Bottom of the lowest band, from local energies, in an oblique lattice with plane group p1

A particle in the infinite continuum has H = −∇² + V, where

V = 0.4 C₁ − 0.3 C₂ + 0.3 C₃
C₁ = sin x
C₂ = cos y
C₃ = cos(x + y)

The coordinates are the phases bᵢ·r of the cell's reciprocal basis, so ∇² = ∂x² + 0.5∂x∂y + 1.25∂y², with energies in units of ħ²b₁²/2m. Reciprocal vectors G = (h, j) have integer entries, and |G|² = h² + 0.5hj + 1.25j². Bound the least energy E₀, which is measured from V's mean.

Bounds and percentage ranges are rounded outwards (lower limits down, upper ones up). Percentages come from the printed numbers.

Term by term V ≥ −(0.4×1 + 0.3×1 + 0.3×1) = −1, and subdividing the cell proves V ≥ v = −0.869. To improve on E₀ ≥ −0.869, write H = (∇ + ∇S)†·(∇ + ∇S) + ε, with S real and periodic. Here ε = V + ∇²S − |∇S|² is the local energy of exp(−S). The first term is nonnegative and annihilates exp(−S), so min ε ≤ E₀ ≤ max ε (Barta).

Build S from C₁, C₂ and C₃. Each symmetrized wave C below has −∇²C = tC, so its coefficient in ∇Cᵢ·∇Cⱼ is that in CᵢCⱼ times (tᵢ + tⱼ − t)/2.

wave | t | size at most
C₁ | 1 | 1
C₂ | 1.25 | 1
C₃ | 2.75 | 1
C₄ = cos x | 1 | 1
C₅ = sin y | 1.25 | 1
C₆ = sin(x − y) | 1.75 | 1
C₇ = sin(x + y) | 2.75 | 1
C₈ = cos 2x | 4 | 1
C₉ = cos 2y | 5 | 1
C₁₀ = sin(2x + y) | 6.25 | 1
C₁₁ = cos(x + 2y) | 7 | 1
C₁₂ = cos(2x + 2y) | 11 | 1

C₁² = 1/2 − (1/2) C₈, so |∇C₁|² = 1/2 + (1/2) C₈
C₁C₂ = (1/2) C₆ + (1/2) C₇, so ∇C₁·∇C₂ = (1/8) C₆ − (1/8) C₇
C₁C₃ = −(1/2) C₅ + (1/2) C₁₀, so ∇C₁·∇C₃ = −(5/8) C₅ − (5/8) C₁₀
C₂² = 1/2 + (1/2) C₉, so |∇C₂|² = 5/8 − (5/8) C₉
C₂C₃ = (1/2) C₄ + (1/2) C₁₁, so ∇C₂·∇C₃ = (3/4) C₄ − (3/4) C₁₁
C₃² = 1/2 + (1/2) C₁₂, so |∇C₃|² = 11/8 − (11/8) C₁₂

For S = s₁C₁ + s₂C₂ + s₃C₃, ε has mean −0.5 s₁² − 0.625 s₂² − 1.375 s₃², and its terms include C₁ times 0.4 − s₁, C₂ times −0.3 − 1.25 s₂ and C₃ times 0.3 − 2.75 s₃.

The coefficients 0.4, −0.24 and 6/55 would make ∇²S cancel V. Tuned for a term-by-term estimate, S = 0.3 C₁ − 0.24 C₂ + 0.11 C₃ gives
ε = −0.0976375 + 0.1 C₁ − 0.0025 C₃ + 0.0396 C₄ + 0.04125 C₅ + 0.018 C₆ − 0.018 C₇ − 0.045 C₈ + 0.036 C₉ + 0.04125 C₁₀ − 0.0396 C₁₁ + 0.0166375 C₁₂.
The waves add up to at most 0.3979 in size, so E₀ ≥ −0.496.

Tuned for the true minimum, S = 0.25 C₁ − 0.15 C₂ + 0.1 C₃ gives
ε = −0.0590625 + 0.15 C₁ − 0.1125 C₂ + 0.025 C₃ + 0.0225 C₄ + 0.03125 C₅ + 0.009375 C₆ − 0.009375 C₇ − 0.03125 C₈ + 0.0140625 C₉ + 0.03125 C₁₀ − 0.0225 C₁₁ + 0.01375 C₁₂.
At (3π/2, 0), ε ≈ −0.290, and subdivision proves −0.297 ≤ ε ≤ 0.27 everywhere.

Since min ε is concave in S, it can be maximized numerically, and then proved by subdivision. The listed waves join S in order of their terms' sizes in the last ε above. The shortfall is measured from the upper end of −0.1285 ≤ E₀ ≤ −0.1284, which Ritz's method and a Schur complement give in 423 fully symmetric functions (the ground state is positive, so it has that symmetry).

waves in S | rounded coefficients of C₁, C₂, C₃ | E₀ ≥ | relative shortfall | time
C₁, C₂ and C₃ | 0.25, −0.16, 0.10 | −0.297 | 131% | 31 ms
+ C₅, C₈ | 0.35, −0.20, 0.078 | −0.225 | 75% | 28 ms
+ C₄, C₁₀, C₁₁ | 0.35, −0.21, 0.088 | −0.182 | 42% | 49 ms
+ C₆, C₇, C₉, C₁₂ | 0.35, −0.22, 0.10 | −0.162 | 26% | 77 ms
+ 12 more from the previous row's ε | 0.36, −0.21, 0.10 | −0.150 | 17% | 0.1 s
+ 24 more from the previous row's ε | 0.36, −0.22, 0.11 | −0.142 | 11% | 0.3 s

Add one wave to C₁, C₂ and C₃ and optimize again, for six of the nine others. C₄ with a rounded coefficient of 0.055 gives E₀ ≥ −0.265 (removing 19% of the shortfall), C₅ with 0.056 gives −0.256 (24%), C₈ with −0.019 gives −0.262 (21%), C₉ with 0.013 gives −0.269 (17%), C₁₀ with 0.013 gives −0.256 (24%) and C₁₁ with −0.0092 gives −0.265 (19%).

Second-order perturbation theory gives −0.4²×(1/2)/1 − 0.3²×(1/2)/1.25 − 0.3²×(1/2)/2.75 ≈ −0.13236, which is provably too low, by 3.0% to 3.1% of |E₀|.